One electron on the bare nuclei of C₃H₅NO (SMILES C=CCN=O)

The 10 nuclei of C₃H₅NO are fixed by this idealized Z-matrix, in bohr and degrees:
C1
C2 C1 2.55
C3 C2 2.85 C1 125
N4 C3 2.8 C2 110 C1 120
O5 N4 2.35 C3 112 C2 120
H6 C1 2.05 C2 122 C3 0
H7 C1 2.05 C2 121 C3 180
H8 C2 2.05 C1 119 H6 180
H9 C3 2.05 C2 110 C1 −120
H10 C3 2.05 C2 112 C1 0
One nonrelativistic electron in ℝ³ has H = −½Δ − Σ Zᵢ/rᵢ in atomic units. We enclose the deepest levels of this ion, C₃H₅NO³⁷⁺.

Bounds are rounded outwards (lower ones down, upper ones up). Percentages come from the printed numbers.

Near a nucleus Z, the other 9 attract by Φ + U₁ + U₂ + …, where the multipole Uₗ has the angular mean square (Mₗrˡ)²/(2l+1), so M₁ is the field. Its 1s level should be near e = −Z²/2 − Φ. Distances are shown rounded, but all sums use them unrounded.
C1: Φ = 6/2.55 + 6/4.79 + 7/6.68 + 8/8.61 + 2×1/2.05 + 1/3.97 + 1/6.10 + 1/5.08 ≈ 7.170, so e ≈ −25.170. The fields, 0.92 from C2, 0.26 from C3, 0.24 from H6, 0.24 from H7 and 5 more, combine to M₁ = 1.27; M₂ = 0.451 and M₃ = 0.212.
C2: Φ = 6/2.55 + 6/2.85 + 7/4.63 + 8/6.28 + 1/4.03 + 1/4.01 + 1/2.05 + 1/4.04 + 1/4.09 ≈ 8.722, so e ≈ −26.722. The fields, 0.92 from C1, 0.74 from C3, 0.33 from N4, 0.24 from H8 and 5 more, combine to M₁ = 0.761; M₂ = 0.517 and M₃ = 0.238.
C3: Φ = 6/4.79 + 6/2.85 + 7/2.8 + 8/4.28 + 1/5.30 + 1/6.65 + 1/4.18 + 2×1/2.05 ≈ 9.282, so e ≈ −27.282. The fields, 0.89 from N4, 0.74 from C2, 0.44 from O5, 0.26 from C1 and 5 more, combine to M₁ = 0.948; M₂ = 0.310 and M₃ = 0.256.
N4: Φ = 6/6.68 + 6/4.63 + 6/2.8 + 8/2.35 + 1/7.29 + 1/8.33 + 1/5.26 + 1/3.97 + 1/3.95 ≈ 8.695, so e ≈ −33.195. The fields, 1.4 from O5, 0.77 from C3, 0.28 from C2, 0.13 from C1 and 5 more, combine to M₁ = 1.40; M₂ = 0.630 and M₃ = 0.324.
O5: Φ = 6/8.61 + 6/6.28 + 6/4.28 + 7/2.35 + 1/9.37 + 1/10.2 + 1/6.41 + 1/4.35 + 1/5.57 ≈ 6.804, so e ≈ −38.804. The fields, 1.3 from N4, 0.33 from C3, 0.15 from C2, 0.081 from C1 and 5 more, combine to M₁ = 1.85; M₂ = 0.602 and M₃ = 0.231.

Cutting space into disjoint balls and their exterior, with Neumann conditions, lowers every level. For a nucleus alone in a ball of radius d, the slopes of hydrogen's regular s and p solutions at Zd give floors, in units of Z²: O (d = 1) has its first two levels above −0.501×64 and −0.159×64; N (d = 0.8) has its first two levels above −0.503×49 and −0.181×49; C (d = 0.9) has its first two levels above −0.504×36 and −0.183×36; H (d = 0.6) has no level under −2.557. In N4's ball the others attract by at most Σ Z/(distance − 0.8) ≈ 6/5.88 + 6/3.83 + 6/2 + 8/1.55 + 1/6.49 + 1/7.53 + 1/4.46 + 1/3.17 + 1/3.15, which rounds up to 11.9. The exterior's potential is harmonic, so it is lowest on some ball's surface. For each ball, here are that attraction, the floors under its first two levels, and the floor under the potential on its surface.
ball | others | first | second | surface
C1 | 10.0 | −28.2 | −16.6 | −16.7
C2 | 12.3 | −30.5 | −18.9 | −19.0
C3 | 13.2 | −31.4 | −19.8 | −19.9
N4 | 11.9 | −36.6 | −20.8 | −20.7
O5 | 9.9 | −42.0 | −20.1 | −17.9
H9 (the worst H) | 12.1 | −14.7 | – | −13.8
So at most 5 levels lie under ρ = −20.8, set by N4's second level, and the ground energy is at least −42, against −722 for the united atom.

With that count, Temple's lower bound lies about σ²/(−20.8 − e) under the energy of a trial function with variance σ². A plain 1s has σ² ≈ M₁²/Z² + 9M₂²/2Z⁴ + 45M₃²/Z⁶. The factor 1 + Σ Uₗ(1/(lZ²) + r/((l+1)Z)), over l ≤ L, cancels those multipoles and gains about 9M₁²/4Z⁴ + 15M₂²/2Z⁶ + 525M₃²/8Z⁸.
C1: σ² ≈ 1.27²/36 + 0.451²/288 + 0.212²/1037 ≈ 0.046, and with every remainder bounded it is at most 0.046, costing 0.046/4.37 = 0.011. Polarizing gains 0.0028 + 3.3×10⁻⁵ + 1.8×10⁻⁶, and leaves σ² ≤ 0.0012, 0.00016, 9.2×10⁻⁵ for L = 1, 2, 3.
C2: σ² ≈ 0.761²/36 + 0.517²/288 + 0.238²/1037 ≈ 0.017, and with every remainder bounded it is at most 0.018, costing 0.018/5.92 = 0.0030. Polarizing gains 0.0010 + 4.3×10⁻⁵ + 2.2×10⁻⁶, and leaves σ² ≤ 0.0011, 8.8×10⁻⁵, 1.8×10⁻⁵ for L = 1, 2, 3.
C3: σ² ≈ 0.948²/36 + 0.310²/288 + 0.256²/1037 ≈ 0.025, and with every remainder bounded it is at most 0.026, costing 0.026/6.48 = 0.0040. Polarizing gains 0.0016 + 1.5×10⁻⁵ + 2.6×10⁻⁶, and leaves σ² ≤ 0.00047, 0.00012, 3.3×10⁻⁵ for L = 1, 2, 3.
N4: σ² ≈ 1.40²/49 + 0.630²/534 + 0.324²/2614 ≈ 0.041, and with every remainder bounded it is at most 0.041, costing 0.041/12.4 = 0.0033. Polarizing gains 0.0018 + 2.5×10⁻⁵ + 1.2×10⁻⁶, and leaves σ² ≤ 0.00083, 8.5×10⁻⁵, 3.2×10⁻⁵ for L = 1, 2, 3.
O5: σ² ≈ 1.85²/64 + 0.602²/910 + 0.231²/5825 ≈ 0.054, and with every remainder bounded it is at most 0.054, costing 0.054/18.0 = 0.0030. Polarizing gains 0.0019 + 1.0×10⁻⁵ + 2.1×10⁻⁷, and leaves σ² ≤ 0.00058, 4.3×10⁻⁵, 3.0×10⁻⁵ for L = 1, 2, 3.

Lehmann's method treats the 5 functions together: if (H−λ)(H−ρ) is negative on the span of m of them, m levels lie between λ and ρ. Terms between sites are bounded by Cauchy–Schwarz. This and Ritz's upper bounds take 0.7 s of interval arithmetic. The table has each level's enclosure without polarization, its widths before rounding as L grows, and the best enclosure.
level | near | L=0 | widths at L=1, 2, 3 | best | width/Φ
1 | O5 | [−38.8066, −38.8036] | 3×10⁻⁵, 2×10⁻⁶, 1×10⁻⁶ | [−38.805493, −38.805491] | 3×10⁻⁵%
2 | N4 | [−33.1985, −33.1950] | 7×10⁻⁵, 7×10⁻⁶, 2×10⁻⁶ | [−33.196956, −33.196953] | 3×10⁻⁵%
3 | C3 | [−27.2858, −27.2818] | 7×10⁻⁵, 2×10⁻⁵, 5×10⁻⁶ | [−27.283395, −27.283388] | 8×10⁻⁵%
4 | C2 | [−26.7251, −26.7221] | 0.0002, 2×10⁻⁵, 4×10⁻⁶ | [−26.723221, −26.723216] | 6×10⁻⁵%
5 | C1 | [−25.181, −25.170] | 0.0003, 3×10⁻⁵, 2×10⁻⁵ | [−25.17320, −25.17316] | 0.0006%

The C levels spread over at least 2.11, from C3 up to C1. To more digits C1's e is in [−25.1703340, −25.1703339], so level 5 lies between 0.00282 and 0.00287 below it. The balls' −42 was 8.2% too low.